Ground-state bootstrap of coupled anharmonic modes

On the whole of ℝ², with ħ = 1, H = 0.5p_x² + 0.25p_y² + V and
  V = 0.5x² + x⁴ − y² + y⁴ − xy.
Bound the ground energy E₀ on both sides.

Bounds, including derived ones, are rounded outwards (lower ones down, upper ones up). Widths and growth factors come from the printed numbers, and keep two significant digits.

The ground state is invariant under (x, y) → (−x, −y). The partial derivatives of V are
  V_x = 4x³ + x − y
  V_y = 4y³ − x − 2y
Stationarity, ⟨[H, O]⟩ = 0, gives
  O = xp_x: ⟨p_x²⟩ = 4⟨x⁴⟩ + ⟨x²⟩ − ⟨xy⟩
  O = yp_y: ⟨p_y²⟩ = 8⟨y⁴⟩ − 2⟨xy⟩ − 4⟨y²⟩
  O = 0.5xp_y − yp_x: −4⟨x³y⟩ + 2⟨xy³⟩ − 0.5⟨x²⟩ − 2⟨xy⟩ + ⟨y²⟩ = 0
So E₀ = ⟨ε⟩, with ε = 3x⁴ + 3y⁴ + x² − 2xy − 2y².

Every state has ⟨O†O⟩ ≥ 0, and the ground state also has ⟨O†[H, O]⟩ ≥ 0, as O cannot lower its energy. For O = ∂_x + W, with a polynomial W, these are ⟨P⟩ ≥ 0 and ⟨N⟩ ≥ 0, where
  P = xV_x + W² − W_x, N = ½V_xx − 2WV_x + 0.5W_x² + 0.25W_y², and likewise in the other variables, with their own ⟨p²⟩ from above as the first term of P.

From below:
  O = ∂_x + 1.6x − 0.5y: P₁ = 4x⁴ + 3.56x² − 2.6xy + 0.25y² − 1.6
  O = ∂_y − 0.5x + 0.9y: P₂ = 8y⁴ + 0.25x² − 2.9xy − 3.19y² − 0.9
  ε − 0.5P₁ − 0.25P₂ = x⁴ + y⁴ − 0.8425x² + 0.025xy − 1.3275y² + 1.025
This equals 0.37 + vᵀGv, where the positive pivots of G's Gaussian elimination show that it is a sum of squares:
  v = (y², xy, x², 1), G = [1, 0, −0.02, −0.66375; 0, 0.04, 0, 0.0125; −0.02, 0, 1, −0.42125; −0.66375, 0.0125, −0.42125, 0.655], pivots ≈ 1.0, 0.040, 1.0, 0.022
Hence E₀ ≥ 0.37.

From above:
  O = ∂_x + 2.7x − 0.1y: N₃ = −21.6x⁴ + 0.8x³y + 0.6x² + 5.6xy − 0.2y² + 4.1475
  O = ∂_y − 0.1x + 4y: N₄ = 0.8xy³ − 32y⁴ − 0.2x² + 7.6xy + 22y² + 3.005
  −ε − 0.2N₃ − 0.1N₄ = 1.32x⁴ − 0.16x³y − 0.08xy³ + 0.2y⁴ − 1.1x² + 0.12xy − 0.16y² − 1.13
This equals −1.42 + vᵀGv:
  v = (y², xy, x², 1), G = [0.2, −0.04, −0.02, −0.08; −0.04, 0.04, −0.08, 0.06; −0.02, −0.08, 1.32, −0.55; −0.08, 0.06, −0.55, 0.29], pivots ≈ 0.20, 0.032, 1.1, 0.019
Hence E₀ ≤ 1.42.

Give weight 1 to x and y and weight 2 to each momentum. Both conditions, for all O up to a total weight, and stationarity, for products of two such O, form a semidefinite program in the moments. Its least and greatest ⟨H⟩ bound E₀, and its duals are checked exactly. The width between the bounds is relative to the zero-point energy, E₀ − min V ≈ 1.37.

constraints | free moments | lower | upper | width | seconds
⟨V⟩ with position moments only | 8 | −0.4482 | none | — | 0.01
weight 2, without ⟨O†[H, O]⟩ ≥ 0 | 7 | 0.41 | none | — | 0.01
weight 2 (8 operators) | 7 | 0.41 | 1.35 | 0.69 | 0.02
weight 3 (16 operators) | 15 | 0.907 | 1.03 | 0.090 | 0.06
weight 4 (30 operators) | 24 | 0.917805 | 0.9250 | 0.0053 | 0.1
weight 5 (50 operators) | 39 | 0.91789053 | 0.917928 | 2.7×10⁻⁵ | 0.4
weight 6 (80 operators) | 55 | 0.91789111 | 0.91789123 | 8.8×10⁻⁸ | 2

Trial states give E₀ ≤ 0.952 (Hartree product) and E₀ ≤ 0.91789113 (44 oscillator states a variable). The bootstrap's upper bound passes the first at weight 4.

With constraints left out at weight 5, each bound's distance from the opposite end of the best interval, [0.91789111, 0.91789113], grows by the factor in brackets:

restriction | lower | upper
momenta appear in no product | 0.902 (×26000) | 1.15 (×6300)
no product of two momenta | 0.91775 (×240) | 0.9216 (×100)
⟨O†O⟩ only without momenta | 0.91762 (×450) | 0.9212 (×90)
⟨O†[H, O]⟩ ≥ 0 only to weight 4, stationarity kept | 0.917805 (×140) | 0.9250 (×190)
no O of weight 5 acts on y | 0.917814 (×130) | 0.9243 (×170)

The same constraints bound other means. The further columns are uncertified.

mean of | certified at weight 5 | a loose optimum at weight 2, without ⟨O†[H, O]⟩ ≥ 0 | Hartree product state
x² | [0.26929, 0.26930] | 0.3883 | 0.26
y² | [0.35441, 0.35444] | 0.67 | 0.33
xy | [0.06836, 0.06837] | 0.21 | 0 within 10⁻⁴
x⁴ | [0.19792, 0.19794] | 0.1508 | 0.18
p_x² | [0.99265, 0.99266] | 0.78 | 0.99

The loose optimum has ⟨x⁴⟩/⟨x²⟩² = 1.00, as if |x| took a single value, while the true ratio is in [2.729, 2.730]. The covariance of x and y is in [0.06836, 0.06837], so they are correlated. The variance of x is at least 0.269, so the dipole sum rule makes its polarizability at least 4 × 0.269² ≥ 0.289.